A renormalized lower bound for the spin-1 XYZ chain with rhombic anisotropy and a field along z

Each site n ∈ ℤ has a spin Sₙ of length 1 (ħ = 1), and

H = Σₙ [SˣₙSˣₙ₊₁ + 0.5 SʸₙSʸₙ₊₁ + 0.4 SᶻₙSᶻₙ₊₁ − 0.25 [(Sˣₙ)² − (Sʸₙ)²] − Sᶻₙ].

Bound the ground-state energy per site, e, by consistent marginals that a matrix-product tensor compresses.

Bounds are rounded outwards (lower ones down, upper ones up). Gaps come from the printed numbers.

Turning every second spin by π about z makes the summand −SˣₙSˣₙ₊₁ − 0.5 SʸₙSʸₙ₊₁ + 0.4 SᶻₙSᶻₙ₊₁ − 0.25 (Sˣₙ)² + 0.25 (Sʸₙ)² − Sᶻₙ, and all below is in that frame. Take the matrix-product state with A(+) = [[12, 4], [−4, 1]], A(0) = [[−12, 2], [−2, −2]] and A(−) = [[7, −4], [4, −2]]. On the entries 11, 12, 22 of a symmetric M, its transfer map M → ΣAMAᵀ is [[337, −8, 36], [4, −14, 8], [36, −16, 9]], with leading eigenvalue 340.77. Contracting with the left and right fixed points [[0.903, −0.012], [−0.012, 0.097]] and [[0.903, 0.012], [0.012, 0.097]] (shown rounded) gives ⟨SˣₙSˣₙ₊₁⟩ = 0.86863, ⟨SʸₙSʸₙ₊₁⟩ = 0.09935, ⟨SᶻₙSᶻₙ₊₁⟩ = −0.01830, ⟨(Sˣₙ)²⟩ = 0.94054, ⟨(Sʸₙ)²⟩ = 0.47619 and ⟨Sᶻₙ⟩ = 0.28771, so e ≤ −1.3294. Bond dimension χ = 16 gives e ≤ −1.330537. The best product state found has −1.293671, which puts the correlation energy at about 0.036866. Gaps to −1.330537, in brackets below, are fractions of that.

Minimizing the energy over density matrices of a window whose left and right marginals agree gives e ≥ −1.418 on 2 sites (237%), −1.348 on 3 (47%), −1.33153 on 4 (2.7%) and −1.33077 on 5 (0.63%), the last in 1 s.

Beyond four sites, keep only ω = (1⊗W⊗1)ρ(1⊗W⊗1)ᵀ, of side 9χ², where W sends the inner spins to the product of their matrices: ++ → [[128, 52], [−52, −15]], +0 → [[−152, 16], [46, −10]], +− → [[100, −56], [−24, 14]], 0+ → [[−152, −46], [−16, −10]], 00 → [[140, −28], [28, 0]], 0− → [[−76, 44], [−22, 12]], −+ → [[100, 24], [56, 14]], −0 → [[−76, 22], [−44, 12]], −− → [[33, −20], [20, −12]], and so on. If R and L multiply in one more spin's matrix on the right and on the left, the next length's ω′ ⪰ 0 has tr_right ω′ = (1⊗R)ω(1⊗R)ᵀ and tr_left ω′ = (L⊗1)ω(L⊗1)ᵀ. The state is also averaged over the rotation by π about z, which the four-site ρ must respect. The true state meets all these conditions whatever the tensor, so each entry below is a lower bound on e. A column ends when it stalls, closes the gap or grows costly.

sites | side of ρ | the tensor above | a χ = 3 tensor with energy −1.330505
6 | 729 | −1.33075 (0.58%), 0.1 s | −1.33069 (0.42%), 1 s
8 | 6561 | −1.33071 (0.47%), 0.2 s | −1.330560 (0.062%), 3 s
12 | 3¹² | −1.33071 (0.47%), 0.4 s | −1.330558 (0.057%), 6 s
16 | 3¹⁶ | not run | −1.330558 (0.057%), 10 s

Compression leaves a gap of 0.000021 at best in this table, 11 times smaller than the 0.000233 of five full sites. A random χ = 2 tensor gives −1.33072 (0.50%) on 12 sites. Altogether −1.330558 ≤ e ≤ −1.330537. The lower bound comes from the table's entry for 12 sites and χ = 3, and the upper from the state with χ = 16, by separate certificates that are not printed.

uncertified mean, in the turned frame | optimum on 12 sites, χ = 3 | a trial state of large χ
SˣₙSˣₙ₊₁ | 0.8672 | 0.8673
SʸₙSʸₙ₊₁ | 0.0975 | 0.0973
SᶻₙSᶻₙ₊₁ | −0.0073 | −0.0072
(Sˣₙ)² | 0.9386 | 0.9387
(Sʸₙ)² | 0.4837 | 0.4837
Sᶻₙ | 0.2979 | 0.2980